The vorticity at which a superconducting ring nucleates in a non-uniform field

The linearized Ginzburg–Landau operator H = (−i∇ − A)² acts on the continuum ring 2/3 < r < 1, with ∂ψ/∂r = 0 at r = 2/3 and ∂ψ/∂r = −2ψ at r = 1. The field is B = 10 + 4r², in the hole too, plus a line of 0.25 flux quanta at the centre, so A_φ = 0.25/r + 5r + r³. Which angular factor e^(imφ) has the lowest level E, and what is E?

Bounds are rounded outwards (lower ones down, upper ones up). Gaps come from the printed numbers.

The enclosed flux is Φ = 0.25 + 5r² + r⁴ quanta, and sector m has the potential (m − Φ)²/r². Since 865/324 ≤ Φ ≤ 6.25, any m < 2 or m > 7 has a higher potential everywhere than the nearer of those two, and can't be lowest. Put r = 2/3 + (1/3)x and call the radial function f(x). For f > 0 obeying the boundary conditions, a sector's lowest level lies within the range of Hf/f (Barta). When its numerator and denominator are expanded in x^j(1 − x)^(n − j), with n the larger degree, Hf/f is a weighted mean of the ratios of their coefficients. Numerical solutions suggest separating the sectors at 8.1.

m = 4: Hf = [−(419904 + 419904x + 104976x²)f″ − (209952 + 104976x)f′ + (185761 − 730976x + 481192x² + 440512x³ + 127000x⁴ + 24448x⁵ + 3232x⁶ + 256x⁷ + 16x⁸)f]/(46656 + 46656x + 11664x²), with f′(1) = −(2/3)f(1) and f′(0) = 0.
  f = 25 − 5x² − 6x³ + 4x⁴, f′ = −10x − 18x² + 16x³,
  Hf/f = (8843065 + 3140704x + 11940803x² − 4292806x³ − 820524x⁴ − 7402416x⁵ − 1272504x⁶ + 884208x⁷ + 345552x⁸ + 77120x⁹ + 11312x¹⁰ + 928x¹¹ + 64x¹²)/(1166400 + 1166400x + 58320x² − 513216x³ − 151632x⁴ + 116640x⁵ + 46656x⁶).
The ratios are 8843065/1166400 ≈ 7.58, 109257484/15163200 ≈ 7.21, 630130837/89871120 ≈ 7.01, 2233328244/320829984 ≈ 6.96, 5393413692/767677824 ≈ 7.03, 9304528536/1296127008 ≈ 7.18, 11692906146/1582384896 ≈ 7.39, 10714750632/1406935008 ≈ 7.62, 7049582361/904029984 ≈ 7.80, 3215808540/409476384 ≈ 7.85, 952821225/124186608 ≈ 7.67, 161479332/22674816 ≈ 7.12, 11455506/1889568 ≈ 6.06, all below 8.1.

m = 2: Hf = [−(419904 + 419904x + 104976x²)f″ − (209952 + 104976x)f′ + (47089 + 368032x + 838888x² + 481984x³ + 132184x⁴ + 24448x⁵ + 3232x⁶ + 256x⁷ + 16x⁸)f]/(46656 + 46656x + 11664x²).
  f = 9 − 5x² + 2x³, f′ = −10x + 6x²,
  Hf/f = (4622841 + 4572000x + 3115507x² + 702306x³ − 2268720x⁴ − 512112x⁵ + 332136x⁶ + 144432x⁷ + 32880x⁸ + 5184x⁹ + 432x¹⁰ + 32x¹¹)/(419904 + 419904x − 128304x² − 139968x³ + 34992x⁴ + 23328x⁵).
The ratios are 4622841/419904 ≈ 11.01, 55423251/5038848 ≈ 11.00, 303091762/27165456 ≈ 11.16, 997250634/86885136 ≈ 11.48, 2189685510/183253104 ≈ 11.95, 3360846546/267747120 ≈ 12.55, 3669395904/276681744 ≈ 13.26, 2842091064/202358736 ≈ 14.04, 1526725017/102748176 ≈ 14.86, 540786051/34537104 ≈ 15.66, 113623398/6928416 ≈ 16.40, 10746918/629856 ≈ 17.06, all above 8.1.

m = 3: Hf = [−(419904 + 419904x + 104976x²)f″ − (209952 + 104976x)f′ + (11449 − 181472x + 660040x² + 461248x³ + 129592x⁴ + 24448x⁵ + 3232x⁶ + 256x⁷ + 16x⁸)f]/(46656 + 46656x + 11664x²).
  f = 27 − 14x² + 4x³ + x⁴, f′ = −28x + 12x² + 4x³,
  Hf/f = (12066435 + 2658528x + 5903482x² + 5382308x³ − 8135631x⁴ − 3338688x⁵ + 778008x⁶ + 644256x⁷ + 182568x⁸ + 33792x⁹ + 4032x¹⁰ + 320x¹¹ + 16x¹²)/(1259712 + 1259712x − 338256x² − 466560x³ + 69984x⁴ + 93312x⁵ + 11664x⁶).
The ratios are 12066435/1259712 ≈ 9.58, 147455748/16376256 ≈ 9.00, 831532000/96659568 ≈ 8.60, 2865251868/342571680 ≈ 8.36, 6717504276/812059344 ≈ 8.27, 11267687952/1356663168 ≈ 8.31, 13819080492/1638360432 ≈ 8.43, 12430309248/1441600416 ≈ 8.62, 8096827311/917781840 ≈ 8.82, 3704121900/412625664 ≈ 8.98, 1123426908/124501536 ≈ 9.02, 201790116/22674816 ≈ 8.90, 16179426/1889568 ≈ 8.56, all above 8.1.

m = 5: Hf = [−(419904 + 419904x + 104976x²)f″ − (209952 + 104976x)f′ + (570025 − 1280480x + 302344x² + 419776x³ + 124408x⁴ + 24448x⁵ + 3232x⁶ + 256x⁷ + 16x⁸)f]/(46656 + 46656x + 11664x²).
  f = 19 + 3x² − 13x³ + 7x⁴ − x⁵, f′ = 6x − 39x² + 28x³ − 5x⁴,
  Hf/f = (8311051 + 4644256x + 11863603x² − 23746341x³ + 21597727x⁴ − 9115617x⁵ − 1625568x⁶ + 1096992x⁷ + 143256x⁸ + 5480x⁹ − 5104x¹⁰ − 1648x¹¹ − 144x¹² − 16x¹³)/(886464 + 886464x + 361584x² − 466560x³ − 244944x⁴ + 128304x⁵ + 34992x⁶ − 11664x⁷).
The ratios are 8311051/886464 ≈ 9.38, 112687919/12410496 ≈ 9.08, 715856653/80143344 ≈ 8.93, 2790234774/315546192 ≈ 8.84, 7400770267/843820416 ≈ 8.77, 14069402433/1616268816 ≈ 8.70, 19708410006/2278830672 ≈ 8.65, 20595998844/2392589664 ≈ 8.61, 16054907373/1869424272 ≈ 8.59, 9213067737/1073134656 ≈ 8.59, 3776859333/439826112 ≈ 8.59, 1044743022/121877136 ≈ 8.57, 174187989/20470320 ≈ 8.51, 13167927/1574640 ≈ 8.36, all above 8.1.

m = 6: Hf = [−(419904 + 419904x + 104976x²)f″ − (209952 + 104976x)f′ + (1164241 − 1829984x + 123496x² + 399040x³ + 121816x⁴ + 24448x⁵ + 3232x⁶ + 256x⁷ + 16x⁸)f]/(46656 + 46656x + 11664x²).
  f = 7 + x² − 2x³, f′ = 2x − 6x²,
  Hf/f = (7309879 − 9030752x + 7907369x² + 524382x³ + 4636176x⁴ + 323184x⁵ − 653640x⁶ − 217392x⁷ − 45552x⁸ − 6208x⁹ − 496x¹⁰ − 32x¹¹)/(326592 + 326592x + 128304x² − 46656x³ − 81648x⁴ − 23328x⁵).
The ratios are 7309879/326592 ≈ 22.38, 71377917/3919104 ≈ 18.21, 319643194/21356784 ≈ 14.97, 871436898/69692400 ≈ 12.50, 1622066346/151130448 ≈ 10.73, 2192384286/228346128 ≈ 9.60, 2225753640/244885680 ≈ 9.09, 1712465712/186052464 ≈ 9.20, 977302503/97919280 ≈ 9.98, 389231325/33907248 ≈ 11.48, 95567526/6928416 ≈ 13.79, 10746918/629856 ≈ 17.06, all above 8.1.

m = 7: Hf = [−(419904 + 419904x + 104976x²)f″ − (209952 + 104976x)f′ + (1968409 − 2379488x − 55352x² + 378304x³ + 119224x⁴ + 24448x⁵ + 3232x⁶ + 256x⁷ + 16x⁸)f]/(46656 + 46656x + 11664x²).
  f = 4 − x², f′ = −2x,
  Hf/f = (8713444 − 8258240x − 1769913x² + 3892704x³ + 532248x⁴ − 280512x⁵ − 106296x⁶ − 23424x⁷ − 3168x⁸ − 256x⁹ − 16x¹⁰)/(186624 + 186624x − 46656x³ − 11664x⁴).
The ratios are 8713444/186624 ≈ 46.69, 78876200/2052864 ≈ 38.42, 316010907/10077696 ≈ 31.36, 738050040/29066688 ≈ 25.39, 1114354692/54529200 ≈ 20.44, 1140794280/69494112 ≈ 16.42, 808110594/60897744 ≈ 13.27, 396441864/36205056 ≈ 10.95, 131464944/13961808 ≈ 9.42, 27188784/3149280 ≈ 8.63, 2696571/314928 ≈ 8.56, all above 8.1.

So the ground state has m = 4. Polynomials fitted to flatten Hf/f about the numerical energies, checked exactly, for it and for m = 3, which lies about 1.43 higher:
degree | E ≥ | E ≤ | m = 3 level ≥ | ≤ | E's gap/splitting | seconds
3 | 5.9 | 10.8 | 8.1 | 10.4 | 3.4 | 0.01
4 | 6.91 | 7.69 | 8.41 | 9.07 | 0.55 | 0.02
6 | 7.2789 | 7.2834 | 8.709 | 8.722 | 0.0031 | 0.03
8 | 7.28090 | 7.28143 | 8.71522 | 8.71536 | 3.7e-4 | 0.03
11 | 7.2811633 | 7.2811647 | 8.71529371 | 8.71529386 | 9.8e-7 | 0.05

The candidate sectors' lowest levels are about 13.126 (m = 2), 8.715 (m = 3), 7.281 (m = 4), 8.717 (m = 5), 12.892 (m = 6) and 19.655 (m = 7). The commutator bound H ≥ B would claim 106/9, which is false here: it omits a boundary term.

The lowest sector as B is scaled, with the flux line fixed:
factor | m | lower | upper
0.3 | 1 | 6.1995 | 6.1996
0.55 | 2 | 6.4350 | 6.4351
0.85 | 3 | 7.1623 | 7.1624
1 | 4 | 7.2811 | 7.2812
1.1 | 4 | 7.7689 | 7.7690